A particle in a convex pentagon

The vertices are A(0, 0), B(3, 0), C(4, 1), D(4, 3) and E(0, 1). Bound the lowest eigenvalue λ of the continuum −∇² with hard walls.

Bounds are rounded outwards (lower ones down, upper ones up), and mean energies are rounded up. Gaps and errors come from the printed bounds.

Each side has a linear function d that vanishes on it, and a point's distance from it is d/|∇d|.

side | function | length | value at (5/2, 1) | length/distance
AB | d₁ = y | 3 | 1 | 3
BC | d₂ = y + 3 − x | √2 | 3/2 | 4/3
CD | d₃ = 4 − x | 2 | 3/2 | 4/3
DE | d₄ = x + 2 − 2y | 2√5 | 5/2 | 4
EA | d₅ = x | 1 | 5/2 | 2/5

The area is S = 7.5, the perimeter P = 11.886, and the last column adds up to Q = 10.067. As d₁ + d₂ + d₄ = 5, the inradius is R ≤ 5/(1 + √2 + √5) ≤ 1.076. With j = 2.4048255… the first zero of J₀, the classical inequalities for convex regions give:

name | inequality | bound
Hersch | λ ≥ (π/2R)² | 2.131
Makai | λ ≥ (πP/4S)² | 1.549
Faber–Krahn | λ ≥ πj²/S | 2.422
Pólya–Szegő | λ ≤ j²Q/2S | 3.882
Pólya | λ ≤ (πP/2S)² | 6.198

Next, |∇ψ|² = (1/10)(∂xψ − 3∂yψ)² + (1/10)(3∂xψ + ∂yψ)². The longest chords in these directions are (5/7)×(1, −3) (between B and (16/7, 15/7)) and (4/3)×(3, 1) (between E and (4, 7/3)). On a chord t×v, the squared derivative along v costs at least π²/t², so λ ≥ π²(49/250 + 9/160) ≥ 2.489.

Barta's bound is the infimum of −∇²φ/φ for a positive φ. With φ = d₁ d₃ d₄^0.9 d₅^0.3 that ratio is

0.45/d₄² + 0.21/d₅² + 3.6/(d₁d₄) + 1.8/(d₃d₄) + 0.6/(d₃d₅) − 0.54/(d₄d₅).

Exact Bernstein coefficients on 13 triangles show it to be at least 2. At (2.9, 1), where d = (1, 1.1, 1.1, 2.9, 2.9), it is 2.008. This bound is below Faber–Krahn's.

Crouzeix–Raviart elements prove λ₂ ≥ 5.72, so Temple's bound is mean − variance/(5.72 − mean). The trial states are d₁d₂d₃d₄d₅ times a polynomial. The mean energy and variance below belong to the polynomial that is best for Temple, and Rayleigh's upper bound has its own.

degree | terms | mean | variance | Temple | Rayleigh | gap/Rayleigh | time
0 | 1 | 4.017 | 10.5 | no bound | 4.017 | – | 7 ms
1 | 3 | 3.6037 | 2.23 | 2.549 | 3.478 | 27% | 8 ms
2 | 6 | 3.478 | 1.956 | 2.605 | 3.357 | 22% | 10 ms
4 | 15 | 3.8753 | 1.624 | 2.994 | 3.317 | 9.7% | 20 ms
6 | 28 | 3.936 | 1.482 | 3.105 | 3.312 | 6.3% | 30 ms
8 | 45 | 3.938 | 1.403 | 3.150 | 3.3094 | 4.8% | 40 ms

Lehmann–Goerisch with 456 quintic finite-element functions gives 3.307915 ≤ λ ≤ 3.307926. Measured from the latter, Temple's error at degree 8 is about 110 times Rayleigh's. At C, with 135.0°, ψ grows as r^1.33, but these polynomials as r².